Choosing moments to bound the energy of peropyrene in the Hubbard model

The molecule is C₂₆H₁₄, with the SMILES c1cc2ccc3c4ccc5cccc6ccc(c7ccc(c1)c2c37)c4c56. Its 26 carbons, numbered in that order, have one π orbital each, and the 32 bonds are 1–2–…–22, 23–24, 25–26, 1–22, 3–23, 6–24, 7–25, 10–26, 14–26, 17–25, 18–24 and 21–23. The Hamiltonian is H = −t Σ hᵢⱼ + U Σ nᵢ↑nᵢ↓, where hᵢⱼ = Σσ (c†ᵢσ cⱼσ + h.c.) hops along a bond. Here t = 1 and U = 6, so energies are in units of t.

E₀ is the lowest energy of this finite lattice model with 26 π electrons. Which of nine families of constraints raise a lower bound on it most?

Bounds are rounded outwards (lower ones down, upper ones up), and in the table of candidates, shares between 1.5% and 2% are rounded down. Unless stated otherwise, gaps and percentages come from the printed numbers.

The Hückel levels are ±2.643, ±2.388, ±2, ±1.919, ±1.683, ±1.544, ±1.310, ±1.116, ±1 (twice), ±0.831, ±0.828 and ±0.285, so 26 free electrons close a shell below a gap of 0.570, at a total of −37.09. With the interaction, the best determinant found, which breaks spin symmetry with |n↑ − n↓| up to 0.89, gives E₀ ≤ −10.237, and a matrix-product state of bond dimension 200 gives E₀ ≤ −12.773. Their difference, 2.536, serves as the correlation energy.

A ground state makes the matrix ⟨A†B⟩ positive semidefinite for A, B in any list of operators, and has ⟨A†(Σnᵢ − 26)⟩ = 0, so the least ⟨H⟩ under these conditions is a lower bound. The first list has 1, cᵢσ, nᵢ, nᵢ↑nᵢ↓, cᵢ↑cᵢ↓, the spins Sᵢ and their adjoints. Averaging over spin rotations, particle–hole conjugation and the four permutations of the atoms that preserve H leaves 435 unknown moments, and the bound is −37.090, which up to rounding is no better than dropping the interaction. No state has the optimal moments found. They make atom 1 empty, single and double with probabilities p₀ = 0.000, p₁ = 1.000 and p₂ = 0.000, for which Cauchy–Schwarz limits √(⟨h₁₂⟩² + ⟨h₁,₂₂⟩²) to √(8p₁)(√p₀ + √p₂) = 0.00, yet they have √(1.339² + 1.339²) = 1.89.

At atom 3 the equations of motion are
  [c₃↑, H] = −c₂↑ − c₄↑ − c₂₃↑ + 6n₃↓c₃↑,
  [n₃↓c₃↑, H] = 6n₃↓c₃↑ − (n₃↓c₂↑ − S⁻₃c₂↓ + c†₂↓c₃↑c₃↓) − (n₃↓c₄↑ − S⁻₃c₄↓ + c†₄↓c₃↑c₃↓) − (n₃↓c₂₃↑ − S⁻₃c₂₃↓ + c†₂₃↓c₃↑c₃↓).
They suggest some of these nine candidates, each taken together with adjoints, spin-rotated images and i ↔ j:
- Hubbard operators: nᵢ↓cᵢ↑ on the 26 atoms
- bond hops: c†ᵢσ cⱼσ′ on the 32 bonds
- spin-dressed electrons: Sᶻᵢcⱼ↑ + S⁻ᵢcⱼ↓ on the 32 bonds
- charge-dressed electrons: nᵢcⱼ↑ on the 32 bonds
- pair-dressed holes: c†ⱼ↓cᵢ↑cᵢ↓ on the 32 bonds
- spin-3/2 operators: S⁺ᵢcⱼ↓ on the 32 bonds
- electron triples: cᵢ↑cᵢ↓cⱼ↑ on the 32 bonds
- two-site density matrices: ρ ⪰ 0 on the 32 bonds
- three-site density matrices: ρ ⪰ 0 on the 50 connected triples

Each round tries every candidate left. The table gives the share of the remaining gap that it closes, and the best is kept. A row ends when its family is kept, and too large means over 3500 moments. Nothing tried in round 5 reaches 2%, so we stop there. Figures for sets whose bounds aren't printed use unrounded values.

candidate | round 1 | round 2 | round 3 | round 4 | round 5
Hubbard operators | 86%
bond hops | 78% | 0% | 10% | 0.2% | 1%
spin-dressed electrons | 0% | 47%
charge-dressed electrons | 67% | 19% | 1.8% | 6% | too large
pair-dressed holes | 48% | 4% | 1% | 8%
spin-3/2 operators | 0% | 0% | 23% | 0.1% | 0.1%
electron triples | 0% | 0% | 0% | 0.2% | 1%
two-site density matrices | 34% | 0% | 0% | 0% | 0%
three-site density matrices | 72% | 16% | 25%

round | added | moments | largest block | seconds for the kept set | E₀ ≥ | gap/correlation energy
1 | Hubbard operators | 567 | 16 | 0.4 | −16.245 | 137%
2 | spin-dressed electrons | 1208 | 33 | 2.0 | −14.598 | 72%
3 | three-site density matrices | 1584 | 33 | 3.5 | −14.137 | 54%
4 | pair-dressed holes | 2608 | 50 | 17 | −14.024 | 49%

The spin-dressed electrons work together with the Hubbard operators: they raise the bound by under 0.001 in round 1, but by 1.647 in round 2. Once the Hubbard operators are in, the gain from bond hops falls from 19.000 to under 0.001. Leaving one family out of the final set multiplies its gap by 2.9 (Hubbard operators), 1.91 (spin-dressed electrons), 1.45 (three-site density matrices) and 1.09 (pair-dressed holes).

Here are some uncertified moments of the optima found, beside the symmetry-averaged trial state's. Spin correlations are left out where the energy needn't fix them yet.

moment | round 1 | round 2 | round 4 | trial state
⟨n₁↑n₁↓⟩ | 0.062 | 0.062 | 0.064 | 0.064
⟨n₂↑n₂↓⟩ | 0.058 | 0.060 | 0.063 | 0.062
⟨n₃↑n₃↓⟩ | 0.077 | 0.078 | 0.081 | 0.080
⟨n₄↑n₄↓⟩ | 0.058 | 0.061 | 0.063 | 0.061
⟨n₅↑n₅↓⟩ | 0.059 | 0.061 | 0.063 | 0.062
⟨n₆↑n₆↓⟩ | 0.074 | 0.077 | 0.081 | 0.079
⟨n₂₃↑n₂₃↓⟩ | 0.073 | 0.077 | 0.082 | 0.081
⟨h₁₂⟩ | 0.908 | 0.863 | 0.854 | 0.823
⟨h₂₃⟩ | 0.827 | 0.791 | 0.792 | 0.756
⟨h₃₄⟩ | 0.823 | 0.767 | 0.734 | 0.643
⟨h₃,₂₃⟩ | 0.777 | 0.727 | 0.733 | 0.723
⟨h₄₅⟩ | 0.921 | 0.902 | 0.928 | 0.919
⟨h₅₆⟩ | 0.834 | 0.784 | 0.751 | 0.663
⟨h₆₇⟩ | 0.759 | 0.732 | 0.744 | 0.690
⟨S₁·S₂⟩ | – | −0.455 | −0.404 | −0.392
⟨S₂·S₃⟩ | – | −0.397 | −0.342 | −0.329
⟨S₃·S₄⟩ | – | −0.380 | −0.302 | −0.247
⟨S₃·S₂₃⟩ | – | −0.336 | −0.266 | −0.282
⟨S₄·S₅⟩ | – | −0.491 | −0.469 | −0.479
⟨S₅·S₆⟩ | – | −0.394 | −0.315 | −0.261

With the multipliers checked in interval arithmetic, the families kept give −14.024 ≤ E₀ ≤ −12.773. For other values of U, here is the bracket with the first list and Hubbard operators, and the share of it that one more family closes.

U | 1 | 2 | 4 | 8 | 16
E₀ ≤ | −30.784 | −25.507 | −17.536 | −9.864 | −5.118
E₀ ≥ | −31.342 | −26.850 | −20.448 | −13.346 | −7.554
bond hops | 0% | 0% | 0% | 0% | 0%
spin-dressed electrons | 31% | 45% | 46% | 48% | 52%
charge-dressed electrons | 13% | 18% | 18% | 18% | 16%
pair-dressed holes | 5% | 6% | 5% | 4% | 2%
spin-3/2 operators | 0% | 0% | 0% | 0% | 0%
electron triples | 0% | 0% | 0% | 0% | 0%
two-site density matrices | 0% | 0% | 0% | 0% | 0%
three-site density matrices | 4% | 8% | 12% | 19% | 26%